An electron and a repulsive charge in a hard sphere with a square-planar field and a magnetic field

In atomic units and without spin, H = ½(p + A)² + 1/r + 0.01(x⁴ − 6x²y² + y⁴), with A = 0.2(−y, x, 0), in the continuum ball r < 3, with ψ = 0 at its wall. Enclose E, the lowest level with L_z ≡ 0 mod 4 and even parity in z. Levels are counted within that sector.

Bounds are rounded outwards (lower ones and floors down, upper ones up). Gaps come from the printed numbers.

Split off U = 0.01(x⁴ − 6x²y² + y⁴) + 0.02(x² + y²), which is at least −0.81 in the ball. The rest, including 0.2L_z, separates, and local energies bound its first levels:
level | orbital (m) | at least | with U = −0.81
1 | 1s | 1.279 | 0.469
2 | 3d (0) | 2.382 | 1.572
3 | 2s | 3.173 | 2.363

Try f = (3 − r)Y(0, 0), where Y(ℓ, m) are normalized spherical harmonics with Condon–Shortley signs.
  (x⁴ − 6x²y² + y⁴)Y(0, 0) = r⁴[(4√70/105)Y(4, 4) + (4√70/105)Y(4, −4)], and ⟨r⁴⟩ = 135/14.
  (x² + y²)Y(0, 0) = r²[(2/3)Y(0, 0) − (2√5/15)Y(2, 0)], and ⟨r²⟩ = 18/7.
With ⟨½p²⟩ = 5/9 and ⟨1/r⟩ = 5/6, E ≤ 5/9 + 5/6 + 6/175 ≤ 1.424, and the variance is 0.6539. Temple's bound E ≥ ⟨H⟩ − variance/(ρ − ⟨H⟩) needs a floor ρ under level 2 but above ⟨H⟩, and 1.572 is one.

To raise it, replace U by sU − 0.81(1 − s), so that every level rises with s. A floor ρ for one level then stays valid at larger s. There, each negative root of (H − ρ)v = μ(H − ρ)²v in a basis gives a floor ρ + 1/μ for one of the levels below (Lehmann). With 144 polynomials, and each s chosen beforehand from their Ritz values:
s | floor used | new floors, from level 1 | seconds, given the matrices
0.9 | 2.363 for level 3 | 1.233, 2.333 | 0.008
With ρ = 2.333 as the floor for level 2, the single function f gives E ≥ 1.4232 − 0.6539/0.9098 ≥ 0.70. Two orthogonal functions, each normalized, do better:
function | row of H | row of H² | coefficient
(3 − r)Y(0, 0) | 1.4232, −0.4183 | 2.6793, −3.3348 | 5
(3 − r)(r − 3/2)Y(0, 0) | −0.4183, 3.5400 | −3.3348, 18.9222 | 1
That mixture has ⟨H⟩ ≈ 34.937/26 ≈ 1.3437, ⟨H²⟩ ≈ 52.5567/26 ≈ 2.0214 and variance 0.216, so 1.12 ≤ E ≤ 1.35.

Lehmann's lower bound is Temple's for the best mixture. Here it and Ritz's upper bound use polynomials in r, x, y and z that vanish at the wall, and Δ ≈ 1.10 is the distance to level 2.
degree | functions | Lehmann from 1.572 | Lehmann from 2.333 | Ritz | gap/Δ | seconds, given the matrices
1 | 1 | −3.0 | 0.70 | 1.43 | 0.66 | 0.004
2 | 2 | 0.39 | 1.12 | 1.35 | 0.21 | 0.003
3 | 4 | 1.22 | 1.301 | 1.323 | 0.020 | 0.003
4 | 6 | 1.289 | 1.3132 | 1.3209 | 0.0070 | 0.003
5 | 11 | 1.307 | 1.3166 | 1.3190 | 0.0022 | 0.003
7 | 24 | 1.31854 | 1.318637 | 1.318666 | 2.6e-5 | 0.003
9 | 45 | 1.318629 | 1.3186557 | 1.3186640 | 7.5e-6 | 0.004
11 | 76 | 1.31866329 | 1.318663397 | 1.318663430 | 3.0e-8 | 0.005

The best function has ⟨x⁴ − 6x²y² + y⁴⟩ ≈ −0.408 (f has 0) and ⟨x² + y²⟩ ≈ 2.02 (f has 1.71), and its largest weights are 0.9989 on Y(0, 0), 5.8e-4 on Y(4, −4), 2.8e-4 on Y(2, 0), 1.9e-4 on Y(4, 4) and 3.0e-7 on Y(4, 0) (uncertified).

Scaling the applied fields:
factor | steps in s | level 2's floor before | after | lower | upper
0.1 | 0 | 2.301 | 2.301 | 1.28013 | 1.28014
0.3 | 1 | 2.139 | 2.386 | 1.28329 | 1.28330
0.7 | 1 | 1.815 | 2.399 | 1.29896 | 1.29897
1 | 1 | 1.572 | 2.333 | 1.31866 | 1.31867
1.3 | 3 | 1.329 | 2.439 | 1.34480 | 1.34481